Two-sided bounds on the ionization energies of HSeCl

HSeCl lies in the yz plane, with z pointing from Se to Cl and H on the +y side. It has Se–H = 1.48 Å, Se–Cl = 2.21 Å and ∠HSeCl = 95°. Ĥ is the Coulomb Hamiltonian of 14 electrons (38 more are frozen) in 9 orbitals: 15a′² 16a′² 17a′² 18a′² 6a″² 19a′² 7a″² of Hartree–Fock (RHF) in cc-pVDZ, and the 2 virtual combinations closest to the STO-3G space. Its rounded integrals define a finite-basis problem, not the continuum one. Energies are in eV, with totals counted from E(RHF) = −2859.888 Eh. The Fock levels are 15a′ −30.23 (81% on Cl), 16a′ −24.65 (67% on Se), 17a′ −15.53 (45% on Se), 18a′ −13.81 (59% on Cl), 6a″ −13.49 (81% on Cl), 19a′ −12.26 (73% on Cl), 7a″ −9.92 (80% on Se), 20a′ 2.99 (62% on Se) and 21a′ 8.30 (51% on H). Percentages are uncertified weights of orbitals on atoms and, below, of vectors in excitations i → a of the RHF determinant (only the largest are listed).

ψ is the lowest of 302 ¹A′ states (in Cs). Bound the vertical ionization energies I₁ ≤ I₂ ≤ …, counted within each symmetry, to ²A″ and ²A′ states of HSeCl⁺ in the same orbitals, with trial spaces of up to n + 1 holes and n particles (1h, 2h1p, …) and sharp floors under higher levels. Bounds are rounded outwards. Widths are taken from the printed bounds; other table entries, intermediate steps and diagnostics use unrounded values.

As exceptions, the intervals for I + ε and comparisons between bounds come from the printed numbers. In the tables, the Ritz value θ₁ is an upper bound, and so is rounded up.

A converged Temple bound fixes ψ's energy at −1.0388. Counted from there, Ritz values θ_j are upper bounds on I_j. Let W be the Gram matrix of their residuals, with W₁₁ = σ₁². Let β_m be level m + 1, rounded down after an untimed diagonalization and proved by a Cholesky factorization, so that I_(m+1) ≥ β_m. If θ_m < β_m, the eigenvalues of the m×m matrix θ_j δ_jk − W_jk/√((β_m − θ_j)(β_m − θ_k)) are lower bounds on I₁ to I_m (Lehmann; Temple for m = 1).

²A″ has 910 states, beginning with 92% 7a″ hole, 87% 6a″ hole, 74% 19a′ 7a″ → 20a′ and 83% 19a′ 7a″ → 20a′, and β₁ = 12.31, β₂ = 13.86 and β₃ = 14.73. The bare 7a″ hole has θ = 9.922 + 1.039, and 32% of its variance is from 2h1p terms; its largest part is 11% 17a′² 7a″ → 21a′². At 3h2p, θ₁ = 9.250, θ₂ = 12.392, W₁₁ = 2.526, W₂₂ = 3.285 and |W₁₂| = 0.3145. Temple gives I₁ ≥ 9.250 − 2.526/(12.31 − 9.250) ≈ 8.42. For m = 2 the diagonal is 9.250 − 2.526/4.610 = 8.70 and 12.392 − 3.285/1.468 = 10.15, and the coupling 0.3145/√(4.610×1.468) = 0.121, so I₁ ≥ 8.69 and I₂ ≥ 10.16.
space | size | ms | θ₁ | σ₁ | I₁ ≥ (m = 1) | I₁ ≥ (m = 2) | I₁ ≥ (m = 3) | I₂ without β₁
1h | 2 | 3 | 10.97 | 6.67 | −22.02 | – | – | ≤ 14.54
2h1p | 42 | 4 | 10.12 | 5.16 | −2.04 | −16.19 | −903 | [3.04, 13.07]
3h2p | 270 | 9 | 9.26 | 1.59 | 8.42 | 8.69 | −19.28 | [10.16, 12.40]
4h3p | 670 | 52 | 9.22 | 0.887 | 8.95 | 9.04 | 9.07 | [12.12, 12.33]
At 4h3p, m = 3 is 1.8 times as tight as Temple. At 3h2p, m = 3 is 34 times looser than Temple.

²A′ has 980 states, beginning with 90% 19a′ hole, 74% 7a″² → 20a′, 88% 18a′ hole and 84% 17a′ hole, and β₁ = 12.99, β₂ = 13.28 and β₃ = 14.77. The bare 19a′ hole has θ = 12.264 + 1.039, and 41% of its variance is from 2h1p terms; its largest part is 12% 17a′ 18a′ → 20a′. At 3h2p, Temple gives I₁ ≥ 11.525 − 1.517²/(12.99 − 11.525) ≈ 9.95.
space | size | ms | θ₁ | σ₁ | I₁ ≥ (m = 1) | I₁ ≥ (m = 2) | I₁ ≥ (m = 3) | I₃ without β₂
1h | 5 | 5 | 13.31 | 6.78 | – | – | – | ≤ 16.57
2h1p | 63 | 5 | 12.18 | 4.71 | −15.00 | – | −12.94 | [3.63, 13.94]
3h2p | 318 | 13 | 11.53 | 1.52 | 9.95 | – | 2.53 | [12.10, 13.45]
4h3p | 730 | 68 | 11.49 | 0.640 | 11.21 | 10.41 | 11.35 | [13.07, 13.29]
At 4h3p, m = 3 is 2.0 times as tight as Temple. At 3h2p, m = 3 is 5.7 times looser than Temple.

The best bounds, including those from β, compare with Koopmans' theorem (ε is the Fock level, as rounded) as follows, for the distinct tabulated levels enclosed to within 2 eV:
state | largest part | I | width/I | Koopmans' −ε | I + ε
1 ²A″ | 92% 7a″ hole | [9.07, 9.22] | 1.6% | 9.92 | [−0.85, −0.70]
1 ²A′ | 90% 19a′ hole | [11.35, 11.49] | 1.2% | 12.26 | [−0.91, −0.77]
2 ²A″ | 87% 6a″ hole | [12.31, 12.33] | 0.16% | 13.49 | [−1.18, −1.16]
3 ²A′ | 88% 18a′ hole | [13.28, 13.29] | 0.075% | 13.81 | [−0.53, −0.52]